Closed-walk bounds for the Γ-matrix Kitaev model on the bilayer star lattice, K = (3, 1, 1)

Spins 3/2, each with five anticommuting Hermitian matrices Γ that square to 1, sit on the infinite bilayer star lattice. Its 2D cell has twelve sites (A1 to A12), and A5(0,−1) is A5 shifted by (0,−1) cells. Each cell's 24 bonds form three symmetry classes:
class 1, K₁ = 3: A1–A3, A1–A12, A2–A7, A2–A9, A3–A12, A4–A5, A4–A8, A5–A8, A6–A10, A6–A11, A7–A9, A10–A11 (in a layer, making triangles)
class 2, K₂ = 1: A1–A5(0,−1), A2–A6(0,−1), A3–A4, A7–A11(−1,0), A8–A12(1,0), A9–A10 (in a layer, making dimers)
class 3, K₃ = 1: A1–A2, A3–A9, A4–A10, A5–A6, A7–A12, A8–A11 (rungs, making dimers)
A site uses a different Γ for each of its bonds in H = Σ K ΓᵢΓⱼ. Bound the ground-state energy per site, e, without assuming a flux sector.

Bounds are rounded outwards (lower ones down, upper ones up), and any percentage after “over” down. Gaps come from the printed bounds.

Kitaev's mapping turns H into free Majorana fermions with conserved bond signs uᵢⱼ = −uⱼᵢ = ±1. For the best signs, e = −⟨|ε|⟩/2, averaged over the eigenvalues ε of Mᵢⱼ = iKuᵢⱼ. Row sums show |ε| ≤ 8. The moments μₙ = ⟨εⁿ⟩ count closed walks, and odd loops cancel against their reverses. Let w₁, w₂, w₃, w₄ be the mean product of iu around these loops, from −1 (π flux) to 1:
w₁: A1–A2–A9–A3, six squares a cell
w₂: A3–A4–A10–A9, three squares a cell
w₃: A1–A3–A9–A2–A7–A12, six hexagons a cell
w₄: A1–A2–A9–A10–A4–A3, twelve hexagons a cell
With ΣK² = 20 at A1,
  μ₂ = 20
  μ₄ = 636 + 36w₁ + 2w₂
  μ₆ = 21782 + 3240w₁ + 228w₂ + 486w₃ + 108w₄
  μ₈ = 784386 + 203616w₁ + 17912w₂ + 42120w₃ + 14256w₄ + 2664v
where −1 ≤ v ≤ 1 averages the 30 further loops a cell that 8 steps can trace.

Cauchy–Schwarz gives e ≥ −√μ₂/2 ≥ −2.2361. An even polynomial that touches t = |ε| from above at 2 and 6 uses more:
  10944 + 3760t² − 92t⁴ + t⁶ − 12288t = (t − 2)²(t − 6)²(76 + 16t + t²) ≥ 0.
Averaging gives 12288⟨|ε|⟩ ≤ 49414 − 72w₁ + 44w₂ + 486w₃ + 108w₄, which is at most 50124, at w₁ = −1, w₂ = 1, w₃ = 1 and w₄ = 1. So e ≥ −4177/2048 > −2.0396.

For a trial sector, take u = 1 along each bond as listed, but −1 on A6–A11, A10–A11, A8–A12(1,0), A3–A9, A2(0,1)–A9(0,1), A3(0,1)–A12(0,1), A1(0,1)–A5, A7(0,1)–A11(−1,1), A4(0,1)–A10(0,1) and A5(0,1)–A6(0,1), repeated by (1,0) and (1,−2). Then w₁ = −1, w₂ = −1, w₃ = 1 and w₄ = 1, and this sector has μ₄ = 598 and μ₆ = 18908. Hölder's inequality gives e ≤ −√(μ₂³/μ₄)/2 ≤ −1.8287, and polynomials under |ε| of degree 8, 12 and 60 give −1.8873, −1.9476 and −1.9870. An uncertified band sum is −1.9870.

Any even polynomial above |ε| on [0, 8] bounds e from below once every loop is given its worst flux. A linear program picks one of each degree, and Sturm's theorem checks it. The last two columns describe the uncertified optimum, and like the gap they use the loop relations.
degree | loop types | e ≥ | with loop relations | relative gap to −1.9870 | touches at t | w₁, w₂, w₃, w₄
2 | 0 | −2.2361 | −2.2361 | 13% | 4.5 | –
4 | 2 | −2.1570 | −2.1570 | 8.6% | 3.9, 8.0 | −1, −1
6 | 4 | −2.0361 | −2.0335 | 2.3% | 2.2, 5.9 | −0.32, −0.32, 1, 1
8 | 8 | −2.0133 | −2.0128 | 1.3% | 1.7, 5.6, 8.0 | −0.77, −1, 1, 0.77
10 | 23 | −1.9988 | −1.9899 | 0.15% | 1.2, 5.1, 6.1 | −0.89, −0.89, 1, 1
12 | 54 | −1.9969 | −1.9886 | 0.081% | 1.2, 4.9, 6.0, 8.0 | −1, −1, 1, 1
14 | 168 | −1.9945 | −1.9877 | 0.035% | 1.1, 4.7, 5.5, 6.1 | −1, −1, 1, 1
Loops of types 1 and 2 merge into one of type 4, whose sign is their product. That relation requires −w₁ + w₂ + w₄ ≤ 1. Without the relations, the optimum at degree 8 has w₁ = −0.73, w₂ = 1 and w₄ = 1, which makes the left side 2.73.

The best lower bound is the table's entry for degree 14 with loop relations, from a separate polynomial that isn't printed. So −1.9877 ≤ e ≤ −1.9870. At degree 14 with the loop relations, w₁ ≥ −0.94 would force e ≥ −1.9868, so over 97% of those squares have π flux; and w₂ ≥ −0.88 would force e ≥ −1.9869, so over 94% of those squares have π flux; and w₃ ≤ 0.97 would force e ≥ −1.9865, so over 98% of those hexagons have zero flux. Only w₁, w₂ and w₃ were tested in this way.